Anharmonic zero-point energy of dibromochloroamine

In dimensionless normal coordinates q ∈ ℝ⁶, without rotational and Coriolis terms, model dibromochloroamine (SMILES ClN(Br)Br) by H = Σωᵢ(pᵢ² + qᵢ²)/2 + V₃ + V₄ + 0.1Σqᵢ⁶, with pᵢ = −i∂ᵢ. In cm⁻¹, ω₁ = 606 (N–Cl stretch), ω₂ = 560 (N–Br stretch), ω₃ = 469 (mixed), ω₄ = 269 (bend), ω₅ = 193 (bend) and ω₆ = 160 (bend), and

V₃ = −37q₁³ + 23q₁²q₃ − 23q₁²q₄ + 8q₁²q₆ + 27q₁q₂² + 15q₁q₂q₅ + 25q₁q₃² + 9.9q₁q₄q₆ + 55q₂²q₃ − 20q₂²q₄ − 15(q₂²q₆ + q₂q₄q₅) + 29q₂q₃q₅ − 11(q₂q₅q₆ + q₄q₅²) − 13q₃²q₄ − 2.9q₆³,
V₄ = 3.3q₁⁴ − 2.3q₁²q₂² − 1.9q₁²q₃² − 0.38q₁²q₄² − 1.6q₁²q₅² + 0.71q₂⁴ + 5.3q₂²q₃² + 0.51q₂²q₄² + 0.72q₂²q₅² − 0.91q₂²q₆² − 0.93q₃⁴ + 0.8q₃²q₄² + 0.66q₃²q₅² + 0.3q₃²q₆² + 0.58q₄²q₅² + 0.066q₅⁴ + 0.067q₆⁴.

These are the leading terms, rounded, of a fit to B3LYP/def2-TZVPP gradients, and the sextic wall is added by hand. Bound the lowest eigenvalue E. All claims are about this model, not about experiment.

Bounds, including any figure marked "at least", are rounded outwards (lower ones down, upper ones up), and the threshold for t is rounded up. Widths and percentages come from the printed numbers.

The wall is needed. Without it, the potential along q = t(0, 0, 1, 0, 0, 0) is 234.5t² − 0.93t⁴, negative beyond t = 15.9, so a wave packet moved out there has arbitrarily low energy.

The harmonic ground state has energy 1128.5, plus ¾(3.3 + 0.71 − 0.93 + 0.066 + 0.067) + ¼(−2.3 − 1.9 − 0.38 − 1.6 + 5.3 + 0.51 + 0.72 − 0.91 + 0.8 + 0.66 + 0.3 + 0.58) = 2.85475 from V₄ and 1.125 from the wall. So E ≤ 1132.47975. At second order, V₃'s mean slopes lower this by 29.5²/1212 + 39²/938 + 33.5²/538 + 7.85²/320 = 4.618, and its three-quantum states by 1.800 (0.565 from q₁³). The result, 1126.062, is no bound.

For polynomials Wᵢ(q), ‖(∂ᵢ + Wᵢ)ψ‖² ≥ 0 says that pᵢ² ≥ ∂ᵢWᵢ − Wᵢ². So E ≥ L if the potential plus Σωᵢ(∂ᵢWᵢ − Wᵢ²)/2 − L is a sum of squares. A semidefinite program finds W and Gram matrices of sizes 50 and 34, which are then made exact and checked. The slack is the distance from L to the best upper bound, 1126.085, relative to the 6.39 by which the harmonic state lies above that.

terms in Wᵢ | coefficients | L | slack | time
linear | 24 | 813.9 | 4890% | 1.1 s
linear, and qᵢ², qᵢ³ | 34 | 981.2 | 2270% | 0.97 s
any quadratic (without qᵢ³) | 92 | 1112.9 | 206% | 1.1 s
cubic in qᵢ and one other mode | 132 | 1107.8 | 286% | 1.3 s
any cubic | 268 | 1125.54 | 8.5% | 3.2 s

Ritz's method gives E ≤ 1127.90 with up to 2 quanta (28 states), 1126.096 with up to 4 quanta (210 states), 1126.086 with up to 6 quanta (924 states) and 1126.085 with up to 10 quanta (8008 states).

The last certificate's largest terms are

W₁ ≈ 0.998q₁ − 0.061q₁² − 0.033 − 0.03q₁q₄
W₂ ≈ q₂ + 0.069q₂q₃ + 0.032q₁q₂ − 0.029q₂q₄
W₃ ≈ q₃ + 0.059 + 0.034q₂² + 0.032q₁q₃
W₄ ≈ 1.002q₄ − 0.094 − 0.019q₁² − 0.018q₅²
W₅ ≈ q₅ − 0.032q₄q₅ + 0.024q₂q₃ − 0.014q₂q₄
W₆ ≈ 1.002q₆ − 0.039 − 0.018q₆² + 0.012q₁q₄

To first order, −37q₁³ calls for 3·(−37)/1818 = −0.061 as the coefficient of q₁² in W₁; the optimum has −0.061. The dual program is a relaxation: it minimizes the energy over moments of q that obey just these inequalities. The next table gives the fall in L when one Wᵢ alone is kept linear, and uncertified moments for linear W / cubic W / the best Ritz state.

mode | loss | ⟨q⟩ | ⟨q²⟩ | ⟨q⁴⟩
1 (606) | 44 | −0.019 / 0.049 / 0.048 | 0.787 / 0.510 / 0.509 | 12.08 / 0.76 / 0.78
2 (560) | 36 | 0 | 0.783 / 0.506 / 0.505 | 20.46 / 0.77 / 0.77
3 (469) | 5.6 | −0.079 / −0.084 / −0.084 | 0.787 / 0.510 / 0.509 | 12.24 / 0.78 / 0.78
4 (269) | 0.27 | 0.119 / 0.125 / 0.125 | 0.797 / 0.514 / 0.513 | 9.04 / 0.79 / 0.79
5 (193) | 0.19 | 0 | 0.837 / 0.503 / 0.501 | 10.86 / 0.76 / 0.75
6 (160) | 1.8 | 0.075 / 0.049 / 0.048 | 0.779 / 0.503 / 0.501 | 4.25 / 0.76 / 0.75

Of the first row's slack, the second row (one-mode terms) removes 54%, and the fourth (those and pairs of modes) 94%. For this model of dibromochloroamine, 1125.54 ≤ E ≤ 1126.085, a width of 0.048% of E. The harmonic value 1128.5 is too high by at least 2.4, and the second-order one is not excluded. With the wall raised from 0.1, the same methods give [1126.9, 1128.4] (width 1.5) at 0.3 and [1131.7, 1135.9] (width 4.2) at 1.

Gaps and ratios use the printed bounds unless stated. Intermediate decimals and uncertified values are each rounded from full precision. The final lower bound is the row 'any cubic', and needs its whole certificate, not just the terms printed.